Inner projections for two electrons on a sphere

Two electrons on the surface of a sphere in ℝ³ have H = −½(∇₁² + ∇₂²) + V, with V = 1/r along the chord r, for unit radius. For a radius of 1 bohr the energy is E hartree. E is the lowest level of symmetry ¹S, whose states are functions of r alone.

Bounds are rounded outwards (lower ones down, upper ones up). Gaps come from the printed numbers.

Write the state as f(r) times the free state with orbital momenta 0 and 0. On f, H = K + V, and means ⟨…⟩ have the weight r on [0, 2]. Here Krᵏ = ¼k(k + 2) rᵏ − k² rᵏ⁻², so Kr = −1/r + (3/4)r and Kr² = −4 + 2r². Its levels are 0, 2, 6, … ⟨Krᵏ⟩ = 0 and ⟨r⟩ = 4/3 give ⟨r⁻¹⟩ = 1, ⟨r²⟩ = 2, ⟨r³⟩ = 16/5, ⟨r⁴⟩ = 16/3 and ⟨r⁵⟩ = 64/7.

Schwarz's inequality gives V ≥ |g⟩⟨g|/⟨g²/V⟩ for any g. Choosing g = (K − ε)f makes this weaker repulsion solvable: it lifts as many of K's levels above ε as the quadratic form G = ⟨fg⟩ + ⟨g²/V⟩ has negative directions. Try f = 1 + r, with Kf = −1/r + (3/4)r and 1/V = r:
⟨f²⟩ = ⟨1 + 2r + r²⟩ = 1 + 8/3 + 2 = 17/3
⟨f Kf⟩ = ⟨−1/r − 1 + (3/4)r + (3/4)r²⟩ = −1 − 1 + 1 + 3/2 = 1/2
⟨rf²⟩ = ⟨r + 2r² + r³⟩ = 4/3 + 4 + 16/5 = 128/15
⟨rf Kf⟩ = ⟨−1 − r + (3/4)r² + (3/4)r³⟩ = −1 − 4/3 + 3/2 + 12/5 = 47/30
⟨r(Kf)²⟩ = ⟨1/r − (3/2)r + (9/16)r³⟩ = 1 − 2 + 9/5 = 4/5.
So G ≈ 1.3000 − 8.8000ε + 8.5333ε², negative from 0.179 to 0.853. Hence E ≥ 0.852. This f has the exact cusp, so (K + V)f = 1 + (3/4)r, with mean 0.85294 and variance 0.000433. Temple's bound with the free level 2 is 0.852.

At ε = 0.852, one level must be lifted:
f = 1 + r + 0.023r²
g = −1/r − 0.944 − 0.102r + 0.026404r²
⟨fg⟩ ≈ ⟨−1/r − 1.944 − 1.069r − 0.097308r² + 0.024058r³ + 0.00060729r⁴⟩ ≈ −4.4837
⟨g²/V⟩ ≈ ⟨1/r + 1.888 + 1.0951r + 0.13977r² − 0.039447r³ − 0.0053864r⁴ + 0.00069717r⁵⟩ ≈ 4.4791.
G ≈ −0.0046 < 0, so E ≥ 0.852. Bazley's projection on 1, 2, 4, 8 and 16 of K's eigenfunctions gives 0.750, 0.811, 0.835, 0.8447 and 0.8490.

Building f from the first n of 1, r, r², …, with Rayleigh–Ritz in the same, encloses E. Gaps are relative to V's shift of this level, about 0.853.
n | lower | upper | gap | time
2 | 0.85264 | 0.85282 | 0.021% | 8 ms
3 | 0.8527786 | 0.8527814 | 0.00033% | 9 ms
4 | 0.852781000 | 0.852781070 | 8.2×10⁻⁶% | 10 ms
So 0.852781000 ≤ E ≤ 0.852781070.